Temple and Lehmann bounds for a Coulomb potential with an exponential core in the s wave

In the continuum in three dimensions, H = −½∇² + V(r) in atomic units, with V(r) = −1/r + 0.5e^(−2r). Bound the lowest level E with ℓ = 0, using N-term polynomials in r times r e^(−0.9r) or in r² times r e^(−0.25r²) as reduced radial functions. Errors are relative to the binding energy.

Bounds are rounded outwards (lower ones down, upper ones up), and Temple's parameter ρ is rounded down. Errors and the gap come from the printed numbers.

Temple's bound, E ≥ ⟨H⟩ − σ²/(ρ − ⟨H⟩) with σ² = ⟨H²⟩ − ⟨H⟩², follows from (H − E)(H − ρ) ≥ 0. It needs a ρ above ⟨H⟩ and no higher than the rest of this sector's spectrum. Interval arithmetic shows V ≥ −1/r. That Coulomb potential, a constant plus ½[−b/r] with b = 2, adds ½[−b²/(2n + 2)²] to that constant for n nodes. It therefore has its second level at ½[−(2/4)²] ≈ −0.1250, so take ρ = −0.125. For reference, node counting gives −0.44193312 < E < −0.44193311. The tables give the N-term Ritz upper bound, that state's variance and Temple bound, and Lehmann's lower bound. Brackets give errors from the middle of the node count's interval.

For u = r e^(−0.9r), Hu/u = −0.1/r − 0.405 + 0.5e^(−2r). ⟨1/r⟩ = 0.9 and ⟨e^(−2r)⟩ = 729/6859 ≈ 0.10628371, so ⟨H⟩ ≈ −0.4418581. The square is 0.01/r² + 0.081/r + 0.164025 − 0.1e^(−2r)/r − 0.405e^(−2r) + 0.25e^(−4r), so ⟨H²⟩ ≈ 0.0162000 + 0.0729000 + 0.1640250 − 0.0201939 − 0.0430449 + 0.0074726 ≈ 0.1973588 and σ² ≈ 0.0021202. Temple subtracts 0.0021202/0.31686 ≈ 0.006691.
With u normalized and ru added, the matrices of 1, H and H² are S ≈ [[1, 1.66667], [1.66667, 3.7037]], H ≈ [[−0.441858, −0.733046], [−0.733046, −1.1225]] and G ≈ [[0.197359, 0.350487], [0.350487, 1.08524]]. From the unrounded entries, Ritz's equation is λ² + 0.34077214λ − 0.044678044 ≈ 0. Lehmann's bound, the best Temple bound in the span, is the root below ρ of det(G − ρH − λ(H − ρS)), here λ² − 1.8313362λ − 1.0143195 ≈ 0.
N | Ritz | its σ² | its Temple bound | Lehmann
1 | −0.441858 (0.017%) | 0.00212 | −0.4486 (1.5%) | −0.4486 (1.5%)
2 | −0.441880 (0.012%) | 0.00182 | −0.4477 (1.3%) | −0.4455 (0.81%)
3 | −0.441884 (0.011%) | 0.00203 | −0.4483 (1.4%) | −0.4439 (0.45%)
4 | −0.441895 (0.0086%) | 0.00151 | −0.4467 (1.1%) | −0.4431 (0.26%)
6 | −0.4419236 (0.0022%) | 0.000446 | −0.4434 (0.33%) | −0.44218 (0.056%)
8 | −0.4419315 (0.00037%) | 0.0000894 | −0.44222 (0.065%) | −0.441971 (0.0086%)
At N = 8 (80 ms), the Ritz state's innermost 1% of probability carries 91% of σ², and its outermost 1% carries under 1%. The node count's ρ = −0.119 would take Lehmann's bound to −0.441970 (0.0083%).

For u = r e^(−0.25r²), Hu/u = −1/r + 0.75 − 0.125r² + 0.5e^(−2r). ⟨1/r⟩ = √2/√π ≈ 0.7978846, ⟨r²⟩ = 3 and ⟨e^(−2r)⟩ ≈ 0.08525089, so ⟨H⟩ ≈ −0.380259. The square is 1/r² − 1.5/r + 0.5625 + 0.25r − 0.1875r² + 0.015625r⁴ − e^(−2r)/r + 0.75e^(−2r) − 0.125r²e^(−2r) + 0.25e^(−4r), so ⟨H²⟩ ≈ 1.00000 − 1.19683 + 0.56250 + 0.39894 − 0.56250 + 0.23438 − 0.12548 + 0.06394 − 0.01186 + 0.00461 ≈ 0.36770 and σ² ≈ 0.22310. Temple subtracts 0.22310/0.25526 ≈ 0.8740.
Adding r²u gives S ≈ [[1, 3], [3, 15]], H ≈ [[−0.380259, −1.17334], [−1.17334, −2.15306]] and G ≈ [[0.367702, 0.651918], [0.651918, 3.18691]]. From the unrounded entries, Ritz's equation is λ² + 0.136146λ − 0.0930028 ≈ 0. Lehmann's is λ² − 0.0478267λ − 1.19868 ≈ 0.
N | Ritz | its σ² | its Temple bound | Lehmann
1 | −0.380 (14%) | 0.223 | −1.255 (184%) | −1.255 (184%)
2 | −0.3805 (14%) | 0.2151 | −1.223 (177%) | −1.072 (143%)
3 | −0.4157 (5.9%) | 0.207 | −1.128 (155%) | −0.851 (93%)
4 | −0.4168 (5.7%) | 0.215 | −1.154 (161%) | −0.802 (81%)
6 | −0.426 (3.6%) | 0.2167 | −1.146 (159%) | −0.698 (58%)
8 | −0.4308 (2.5%) | 0.2155 | −1.136 (157%) | −0.635 (44%)
At N = 8 (1.6 s), the Ritz state's innermost 1% of probability carries 84% of σ², and its outermost 1% carries 1%.

With ρ = −0.125, the tables give at best −0.441971 ≤ E ≤ −0.4419315, a gap of 0.0089%.